Blume–Emery–Griffiths model on the stacked triangular lattice, with J₁, J₂, J₃, K₁ and D

The infinite stacked triangular lattice consists of the integer points (x, y, z), with metric R² = x² + xy + y² + 2z². Each site has a spin S = 0 or ±1, and H = Σ J SᵢSⱼ + Σ K Sᵢ²Sⱼ² + Σ D Sᵢ², counting each pair once, with couplings labelled by symmetry class.

class | R² | example | pairs per site
1 | 1 | (0,0,0) to (1,0,0) | 3
2 | 2 | (0,0,0) to (0,0,1) | 1
3 | 3 | (0,0,0) to (1,0,1), Δz = ±1 | 6

Bound the ground-state energy per site, E₀, for (J₁, J₂, J₃, K₁, D) = (3, 1, 1, −1, 3), (4, −2, −1, 1, 2), (3, −1, −1, −2, 2) and (−3, 1, 1, 1, 7).

With spatial averages Q = ⟨S²⟩, C = ⟨SᵢSⱼ⟩ and X = ⟨Sᵢ²Sⱼ²⟩, the energy per site is E = 3J₁C₁ + J₂C₂ + 6J₃C₃ + 3K₁X₁ + DQ. An inequality that holds in every state of a small cluster can be averaged over all the cluster's symmetry images. That makes it a linear constraint on these moments in any configuration, periodic or not. Below, a, b, c, … are the values on a cluster's sites, in order, and brackets give the classes of their pairs. Each step adds a constraint that the last optimum violates, and minimizes E again. The steps were picked from a wider search, with the final certificate known.

For (3, 1, 1, −1, 3), E = 3Q + 9C₁ + C₂ + 6C₃ − 3X₁. Term by term, E ≥ −19 at the moments (Q, C₁, C₂, C₃, X₁) = (0, −1, −1, −1, 1).
On the pair a (0,0,0), b (1,0,1) [in class 3], a² + b² + 2ab ≥ 0 in all 3² states, so L₁ = Q + C₃ ≥ 0. It was −1 at the last optimum; now linear programming gives E ≥ −16 at (1, −1, −1, −1, 1).
On the triangle a (0,0,0), b (0,1,0), c (1,0,1) [ab in class 1; ac, bc in 3], a² + b² + ab + ac + bc − a²b² ≥ 0 in all 3³ states, so L₂ = 2Q + C₁ + 2C₃ − X₁ ≥ 0. It was −2; now E ≥ −10 at (1, −1, −1, −1/2, 0).
On (0,0,0), (1,0,0) [in class 1], −a² − b² + a²b² ≥ −1 in all 3² states, so L₃ = 1 − 2Q + X₁ ≥ 0. It was −1, but (1, −1, −1, 0, 1) still reaches −10.
On (0,0,0), (1,0,0), (0,1,0) [all pairs in class 1], 2a² + 2b² + 2c² + 3ab + 3ac + 3bc − a²b² − a²c² − b²c² ≥ 0 in all 3³ states, so L₄ = 2Q + 3C₁ − X₁ ≥ 0. It was −2; now E ≥ −6 at (1, −1/3, −1, −1/3, 1).
On (0,0,0), (1,0,0), (0,0,1) [ab in 1; ac in 2; bc in 3], a² + b² + ab + ac + bc − a²b² ≥ 0 in all 3³ states, so L₅ = 2Q + C₁ + C₂ + C₃ − X₁ ≥ 0. It was −2/3; now E ≥ −16/3 at (1, −1/3, −1/3, −1/3, 1).
On a (0,0,0), b (1,0,0), c (0,1,0), d (0,0,1), e (1,0,1), add these lines, whose means follow the arrows:
  2(c² + d² + e²) + a² + b² → 8Q
  2(ab + ac + bc + de) → 8C₁
  2(ad + be) → 4C₂
  2(ae + bd + cd + ce) → 8C₃
  −(a²c² + b²c²) − 2d²e² → −4X₁
Over 3⁵ states the least sum is 0, so L₆ = 2Q + 2C₁ + C₂ + 2C₃ − X₁ ≥ 0. It was −2/3; now E ≥ −14/3 at (1, −1/3, 1/3, −1/3, 1).
The certificate is E + 14/3 = 2L₂ + (5/3)L₃ + (5/3)L₄ + L₆ + 3(1 − Q), in which no term is negative. From above, a search of periodic cells suggests S = −1 where 2x − 2y + 3z ≡ 0, 1, 4 mod 6; otherwise S = +1 (6-site cell). Per cell SᵢSⱼ sums to −6 over 18, 2 over 6 and −12 over 36 pairs, which matches the optimum, so E₀ = −14/3.
Relative to the ordering energy (a uniformly random configuration’s energy minus this one’s), 2/3 + 14/3 = 16/3, the gap went 269%, 213%, 100%, 100%, 25%, 13%, 0, and dropping one constraint reopens it to 25% (L₂), 31% (L₃), 63% (L₄) or 13% (L₆). For general couplings the multipliers are 3J₃ − J₂ on L₂, (3J₁ − J₂ + 6J₃ + 9K₁)/3 on L₃, (3J₁ − J₂ − 3J₃)/3 on L₄, J₂ on L₆ and −6K₁ − D on (1 − Q). Varying K₁ alone, the proof holds for −14/9 ≤ K₁ ≤ −1/2.

For (4, −2, −1, 1, 2), E = 2Q + 12C₁ − 2C₂ − 6C₃ + 3X₁. With L₁ to L₆, E ≥ −11 at (1/2, −1/3, 1, 1, 0).
On the sites of L₁, the integer N = a−b has ⟨N⟩ = 0 and ⟨N²⟩ = 2Q − 2C₃, so N(N−1) ≥ 0 gives L₇ = Q − C₃ ≥ 0. It was −1/2; now E ≥ −8 at (1/2, −1/3, 1, 1/2, 0).
On the sites of L₃, ab + a²b² ≥ 0 in all 3² states, so L₈ = C₁ + X₁ ≥ 0. It was −1/3; now E ≥ −23/3 at (2/3, −1/3, 1, 2/3, 1/3).
On the sites of L₂, (a+b−2c)(a+b−2c−1) ≥ 0 gives L₉ = 3Q + C₁ − 4C₃ ≥ 0. It was −1; now E ≥ −37/6 at (2/3, −1/3, 1, 5/12, 1/3).
On the sites of L₅, (a+b−2c)(a+b−2c−1) ≥ 0 gives L₁₀ = 3Q + C₁ − 2C₂ − 2C₃ ≥ 0. It was −7/6; now E ≥ −5 at (2/3, −1/3, 5/12, 5/12, 1/3).
On a (0,0,0), b (1,0,0), c (0,1,0), d (0,0,1), e (1,0,1), f (0,1,1) [ab, ac, bc, de, df, ef in 1; ad, be, cf in 2; ae, af, bd, bf, cd, ce in 3], N = d+e+f−a−b−c has ⟨N⟩ = 0 and ⟨N²⟩ = 6Q + 12C₁ − 6C₂ − 12C₃, so N(N−1) ≥ 0 gives L₁₁ = Q + 2C₁ − C₂ − 2C₃ ≥ 0. It was −5/4; now E ≥ −5/2 at (2/3, −1/3, −5/6, 5/12, 1/3).
On (0,0,0), (0,0,1) [in class 2], a² + b² + 2ab ≥ 0 in all 3² states, so L₁₂ = Q + C₂ ≥ 0. It was −1/6; now E ≥ −7/3 at (2/3, −1/3, −2/3, 1/3, 1/3).
The certificate is E + 7/3 = (7/3)L₃ + (4/3)L₄ + 2L₈ + 3L₁₁ + L₁₂. Take S = −1 where 2x − 2y + 3z ≡ 0, 1 mod 6; S = +1 for 3, 4; otherwise S = 0 (6-site cell). Per cell SᵢSⱼ sums to −6 over 18, −4 over 6 and 12 over 36 pairs, which matches the optimum, so E₀ = −7/3.
Relative to the ordering energy, 8/3 + 7/3 = 5, the gap went 173%, 113%, 107%, 77%, 53%, 3.3%, 0, and dropping one constraint reopens it to 23% (L₃), 7.6% (L₄), 13% (L₈), 53% (L₁₁) or 3.3% (L₁₂). The simpler choice of S = −1 where x − y ≡ 0 mod 3; S = +1 for 1; otherwise S = 0 (3-site cell) has moments (2/3, −1/3, 2/3, −1/3, 1/3), so the certificate's nonzero term is L₁₂ = 4/3, and it lies 4/3 above the lower bound.

For (3, −1, −1, −2, 2), E = 2Q + 9C₁ − C₂ − 6C₃ − 6X₁. With L₁ to L₁₂, E ≥ −10 at (1, −1/3, −1, 2/3, 1).
On the sites of L₂, a² + b² + ab − ac − bc − a²b² ≥ 0 in all 3³ states, so L₁₃ = 2Q + C₁ − 2C₃ − X₁ ≥ 0. It was −2/3; now E ≥ −26/3 at (1, −1/3, −1/3, 1/3, 1).
The certificate is E + 26/3 = (5/3)L₄ + L₁₁ + 2L₁₃ + (19/3)(1 − Q) + (7/3)(1 − X₁). Take S = +1 where x − y − z ≡ 0 mod 3; otherwise S = −1 (3-site cell). Per cell SᵢSⱼ sums to −3 over 9, −1 over 3 and 6 over 18 pairs, which matches the optimum, so E₀ = −26/3.
Relative to the ordering energy, −4/3 + 26/3 = 22/3, the gap went 18%, 0, and dropping one constraint reopens it to 11% (L₄), 18% (L₁₁) or 18% (L₁₃). For general couplings the multipliers are (3J₁ + J₂ + 3J₃)/3 on L₄, −J₂ on L₁₁, J₂ − 3J₃ on L₁₃, (6J₁ + 5J₂ − 12J₃ − 3D)/3 on (1 − Q) and (6J₃ − 3J₁ − 4J₂ − 9K₁)/3 on (1 − X₁). Varying J₃ alone, the proof holds for −13/6 ≤ J₃ ≤ −1/3. Above −1/3 the structure is beaten by S = −1 where y ≡ 0 mod 2; otherwise S = +1 (2-site cell), with moments (1, −1/3, 1, −1/3, 1).

For (−3, 1, 1, 1, 7), E = 7Q − 9C₁ + C₂ + 6C₃ + 3X₁. With L₁ to L₁₃, E ≥ −9 at (0, 1, 0, 0, 0).
On the sites of L₃, (a−b)(a−b−1) ≥ 0 gives L₁₄ = Q − C₁ ≥ 0. It was −1; now E ≥ −6 at (1, 1, −1, −1, 1).
The certificate is E + 6 = 6L₁ + 3L₃ + L₁₂ + 6L₁₄ + 3(1 − C₁). Take S = −1 where z ≡ 0 mod 2; otherwise S = +1 (2-site cell). Per cell SᵢSⱼ sums to 6 over 6, −2 over 2 and −12 over 12 pairs, which matches the optimum, so E₀ = −6.
Relative to the ordering energy, 6 + 6 = 12, the gap went 25%, 0, and dropping one constraint reopens it to 25% (L₃) or 25% (L₁₄). Dropping just L₁ or L₁₂ costs nothing. As Q = 1 + L₁₄ − (1 − C₁), and Q ≤ 1 always, any configuration within ε of E₀ has 1 − (1/3)ε ≤ Q ≤ 1.

The searches whose results were kept took 0.4 s.